Stability against breakup of a biexciton with hole mass 8 and electron mass 1

Four point charges move in continuous three-dimensional space, with H = Σ pᵢ²/2mᵢ + Σᵢ<ⱼ qᵢqⱼ/rᵢⱼ and ħ = 1. Particles 1 to 4 have charges +1, +1, −1, −1 and masses 8, 8, 1, 1. E is the bottom of the spectrum, at zero total momentum, with identical particles symmetric in space. Labels such as 13 name groups of particles. Is there a bound state, and by how much?

All bounds are rounded outwards (lower ones down, upper ones up), with T and the required −V rounded up. Percentages come from the printed numbers and, except the first trial function's, are rounded down.

By the HVZ theorem the continuum starts at the lowest breakup into two fragments. A trial energy proves binding only against lower bounds on those. A fragment with no attraction counts as 0, and a pair with attraction −g/r and ν = 1/mᵢ + 1/mⱼ has −g²/(2ν). Triples are bounded below by a verified local energy (Barta) or by their pairs. Upper bounds come from Gaussians or from their own breakups. Rounded outwards:
13, 14, 23, 24: g = 1, ν = 1.125, energy [−0.44445, −0.44444]
123, 124: [−0.48896, −0.48744], at least 9.6% below its pair 13
134, 234: [−0.46899, −0.46648], at least 4.9% below its pair 13

The breakups, up to symmetry, are:
fragments | their charges | energy
13 + 24 | 0, 0 | [−0.88890, −0.88888]
123 + 4 | +1, −1 | [−0.48896, −0.48744]
134 + 2 | −1, +1 | [−0.46899, −0.46648]
12 + 34 | +2, −2 | 0
The lowest is 13 + 24.

A first trial function is exp(−Σ aᵢⱼrᵢⱼ²), with a₁₃ = a₁₄ = a₂₃ = a₂₄ = 0.096 and the rest zero. Its kinetic energy is (3/2)Σaν ≈ (3/2)(4 × 0.096 × 1.125) ≈ 0.648. Each ⟨1/r⟩ is √(8/(πΩ)), where Ω is the pair's resistance in a network of conductances aᵢⱼ: Ω₁₂ = 10.42, Ω₁₃ = Ω₁₄ = Ω₂₃ = Ω₂₄ = 7.812, Ω₃₄ = 10.42. The potential energy is 0.4944 − 4 × 0.5709 + 0.4944 ≈ −1.295. The total, about −0.647, is 27% short of −0.88890.

Sums of such Gaussians, symmetrized and with every aᵢⱼ locally optimized as a random search adds terms, under a growing cap on their widths, give in ball arithmetic the upper bounds U. Margins are relative, and rounded down.
Gaussians | U | margin below −0.88890 | seconds
1 | −0.830 | −6.63% | 0.02
3 | −0.918 | 3.27% | 0.06
8 | −0.945 | 6.31% | 0.2
20 | −0.95116 | 7.00% | 0.7
60 | −0.95199 | 7.09% | 2.0
200 | −0.95203 | 7.10% | 14

U first passes −0.88890 with three Gaussians. The system is bound, by at least 0.0631. A separate comparison with the clamped-nuclei curve of H₂ gives E ≥ −1.0133, so the binding energy is at most 0.125.

In the last trial state (⟨1/r⟩ is rounded so as to raise the energy, and ⟨r⟩ is uncertified):
pairs | qᵢqⱼ | ⟨1/r⟩ | ⟨r⟩ | ⟨r⟩ of the pair alone
12 | +1 | 0.48925 | 2.41 | –
13, 14, 23, 24 | −1 | 0.70834 | 2.14 | 1.69
34 | +1 | 0.44010 | 2.94 | –
Its potential energy is thus V ≤ −1.9040, and its kinetic energy is found to be T ≤ 0.53059/m₁ + 0.53059/m₂ + 0.40970/m₃ + 0.40970/m₄. For other masses the same state, best dilated, gives E ≤ −V²/(4T). That proves binding if it's below each breakup whose fragments don't have opposite charges, since a 1/r tail binds any that do. For example:
change | T | E ≤ | those breakups ≥ | verdict
m₁ × 0.8 | 0.96863 | −0.9356 | −0.8769 (13 + 24) | bound
m₁ × 1.25 | 0.93879 | −0.9653 | −0.8990 (13 + 24) | bound
m₃ × 0.8 | 1.0545 | −0.8594 | −0.8081 (13 + 24) | bound
m₃ × 1.25 | 0.87011 | −1.0415 | −0.9850 (13 + 24) | bound
m₁ and m₂ × 0.8 | 0.98521 | −0.9199 | −0.8649 (13 + 24) | bound
m₁ and m₂ × 1.25 | 0.92552 | −0.9792 | −0.9091 (13 + 24) | bound
m₃ and m₄ × 0.8 | 1.1569 | −0.7833 | −0.7273 (13 + 24) | bound
m₃ and m₄ × 1.25 | 0.78817 | −1.1498 | −1.0811 (13 + 24) | bound
At the original masses it's enough that −V ≥ 1.8399 > √(4 × 0.95205 × 0.88890). The repulsions add up to at most 0.9294 and can only raise thresholds, so they could all be 6.8% stronger.

Suppose that only one level of the trial state's symmetry lay below ρ = −0.88890, which isn't proved. With the state's variance of 0.00656 and ρ − U ≥ 0.0631, Temple's inequality would give E ≥ −0.95203371 − 0.00656/0.0631 ≥ −1.056, no better than −1.0133. A further calculation, which weights the residual by the inverse kinetic energy (Lehmann and Goerisch), would give −0.9520660. Without the hypothesis, this shows only that some level lies between that value and ρ.